Sums of squares for the chain with the chiral three-spin term XXZ in a field

Each site n ∈ ℤ has a spin ½, with Pauli matrices Xₙ, Yₙ, Zₙ, and

H = Σₙ [XₙXₙ₊₁Zₙ₊₂ − 0.75 Zₙ].

Bound the ground-state energy per site, e, by writing H as a constant plus squares.

Bounds are rounded outwards (lower ones down, upper ones up). Gaps come from the printed numbers.

Term by term, e ≥ −1.75. Anticommuting terms do better, with a term shared among its translates where that helps: (0.5X₁X₂Z₃ + 0.5X₂X₃Z₄ − 0.75Z₂)² = 1.0625, so e ≥ −√1.0625 ≥ −1.031.

A square A†A has a nonnegative mean, and a Pauli string's lies in [−1, 1]. Write ≃ for equality once summed over translates.
A = 12 − 9Z₂ + 3X₂X₃ + 5X₁X₂Z₃ + 3X₂X₃Z₄ has A†A = 268 − 216Z₂ + 18Z₄ + 72X₂X₃ + 120X₁X₂Z₃ + 72X₂X₃Z₄ ≃ 268 − 198Z₁ + 72X₁X₂ + 192X₁X₂Z₃.
B = 9 − 8Z₂ − 3iX₁Y₂ + 2X₁X₂Z₃ + 4X₂X₃Z₄ has B†B = 174 − 144Z₂ + 48X₁X₂ + 12Z₂Z₃ + 36X₁X₂Z₃ + 72X₂X₃Z₄ + 24X₁Z₂X₃Z₄ ≃ 174 − 144Z₁ + 48X₁X₂ + 12Z₁Z₂ + 108X₁X₂Z₃ + 24X₁Z₂X₃Z₄.
C = 9 − 6Z₃ + iX₁Y₂ + 2X₁X₂Z₃ + 4X₂X₃Z₄ + 4X₃X₄Z₅ has C†C = 154 − 108Z₃ − 24X₁X₂ − 4Z₂Z₃ + 36X₁X₂Z₃ + 72X₂X₃Z₄ + 72X₃X₄Z₅ − 8X₁Z₂X₃Z₄ ≃ 154 − 108Z₁ − 24X₁X₂ − 4Z₁Z₂ + 180X₁X₂Z₃ − 8X₁Z₂X₃Z₄.
The summand of H is then ≃ 0.00047 A†A + 0.0014 B†B + 0.00421 C†C − 1.0179 − 0.00066 Z₁ + 0.00004 Z₁Z₂ + 0.00076 X₁X₂Z₃ + 0.00008 X₁Z₂X₃Z₄, so e ≥ −1.0179 − 0.00066 − 0.00004 − 0.00076 − 0.00008 = −1.01944.

Matrix-product states of bond dimension χ give e ≤ −0.974 (χ = 2), −0.99085 (χ = 4) and −0.99103 (χ = 8 to 32). From its unrounded means, the best has ⟨A†A⟩ = 6.6, ⟨B†B⟩ = 5.3 and ⟨C†C⟩ = 4.08. With their weights these contribute 0.0031 + 0.0074 + 0.0172 = 0.0277 to its excess of about 0.0284 over −1.01944, and the leftover strings the rest. The best product state found has −0.89106, which puts the correlation energy at about 0.09997. Gaps to −0.99103 below are fractions of that.

A semidefinite program finds the best squares built from all strings, of limited length, in a window of sites, with leftover terms of H bounded by their size:

most factors | most sites spanned | window | strings | e ≥ | gap | time
1 | 1 | 4 | 13 | −1.75 | 759% | 0.01 s
1 | 1 | 12 | 37 | −1.75 | 759% | 0.02 s
2 | 2 | 4 | 40 | −1.031 | 40% | 0.02 s
2 | 2 | 10 | 112 | −1.013 | 22% | 0.09 s
2 | 3 | 6 | 100 | −1.003 | 12% | 0.08 s
3 | 3 | 4 | 112 | −1.031 | 40% | 0.06 s
3 | 3 | 6 | 208 | −0.9922 | 1.2% | 0.5 s
2 | 3 | 10 | 184 | −0.9999 | 8.9% | 0.4 s
3 | 3 | 8 | 304 | −0.99147 | 0.44% | 3 s
3 | 4 | 6 | 397 | −0.99174 | 0.71% | 3 s

So −0.99147 ≤ e ≤ −0.99103. The lower bound comes from the row (3, 3, 8), by a separate certificate that is not printed.

uncertified mean | best row's optimum | trial state
XₙXₙ₊₁Zₙ₊₂ | −0.382 | −0.380
Zₙ | 0.812 | 0.814
XₙXₙ₊₁ | −0.377 | −0.377
ZₙZₙ₊₁ | 0.812 | 0.814
XₙZₙ₊₁Xₙ₊₂Zₙ₊₃ | −0.087 | −0.087